26 electrons in a two-dimensional parabolic dot

N = 26 electrons have H = Σ½(pᵢ² + rᵢ²) + ΣV(rᵢⱼ) on ℝ², in oscillator units, with V = 10/r for each of 325 pair distances r. The ratio of the oscillator length to the effective Bohr radius is thus 10. E is the ground-state energy.

Bounds are rounded outwards (lower ones down, upper ones up), and the constants in the tangent and Onsager bounds in the safe direction. Gaps come from the printed numbers.

Filling shells gives 2 × 1 + 4 × 2 + 6 × 3 + 8 × 4 + 6 × 5 = 90 for V = 0, of which 89 is internal. Keeping fractions x of the internal kinetic energy and y of the trap leaves 89√(xy).

Tangent: convexity in r² gives 1/r ≥ 3/(2 × 6.45) − r²/(2 × 6.45³). Over 325 pairs that uses 26 × 10/6.45³ ≤ 0.968935 of the trap, so E ≥ 1 + 89√0.031065 + 4875/6.45, at least 772.50.

Pairs: give them 0.9 of the kinetic energy and 0.99 of the trap, as 1.8p²/26 + 0.99r²/52 + 10/r each. Its levels are certified to be at least 2.4051 if even and 2.4068 if odd, and the Young diagram [2¹³] allows the most even pairs, (325 − 143)/2 = 91. So E ≥ 1 + 89√(0.1 × 0.01) + 91 × 2.4051 + 234 × 2.4068 ≥ 785.86. Giving them everything, as Hall and Post do, yields 786.83, which is better.

Onsager: centre a countercharge 26 on the centre of mass, ρ = 0, with surface density ∝ √(8.55² − ρ²). In the plane its potential is at least 19.5π(1 − ρ²/146.205)/8.55, and its self-energy is 202.8π/8.55. Spreading each electron on a sphere of radius 8.55/√78 costs at most √78/8.55. As field energy is positive, ΣV + 0.9801356 × ½Σρᵢ² ≥ 10 × (111.77455 − 26.85682) up to rounding, so E ≥ 1 + 89√0.0198644 + 849.17730, at least 862.72.

From above, average the C(10, 6) determinants of least quanta at internal frequency Ω. By relative quanta q, with 1/r in units of √(πΩ/2):
q | pairs | ⟨1/r⟩ | product
0 | 3485/128 | 1 | 27.227
1 | 401/4 | 1/2 | 50.125
2 | 529/16 | 1/2 | 16.531
3 | 1329/16 | 3/8 | 31.148
4 | 1345/64 | 3/8 | 7.881
5 | 333/8 | 5/16 | 13.008
6 | 63/8 | 5/16 | 2.461
7 | 161/16 | 35/128 | 2.751
8 | 105/128 | 35/128 | 0.224
The sum is 151.356, so the energy is 1 + 44.5(Ω + 1/Ω) + 1896.966√Ω, and Ω = 0.13 gives E ≤ 1033.06.

Relative to the shift 1033.06 − 90, the gaps are 28% for the tangent, 26% for pairs and 18% for Onsager, so 862.72 ≤ E ≤ 1033.06.

For other N:
N | free | tangent point | tangent bound | radius | Onsager | Ω | upper
13 | 32 | 5.15 | 234.99 | 6.85 | 237.98 | 0.15 | 311.32
25 | 85 | 6.35 | 722.57 | 8.45 | 803.36 | 0.13 | 965.88
27 | 95 | 6.55 | 823.42 | 8.65 | 923.79 | 0.13 | 1102.05
52 | 252 | 8.1 | 2493.38 | 10.75 | 2982.25 | 0.11 | 3371.67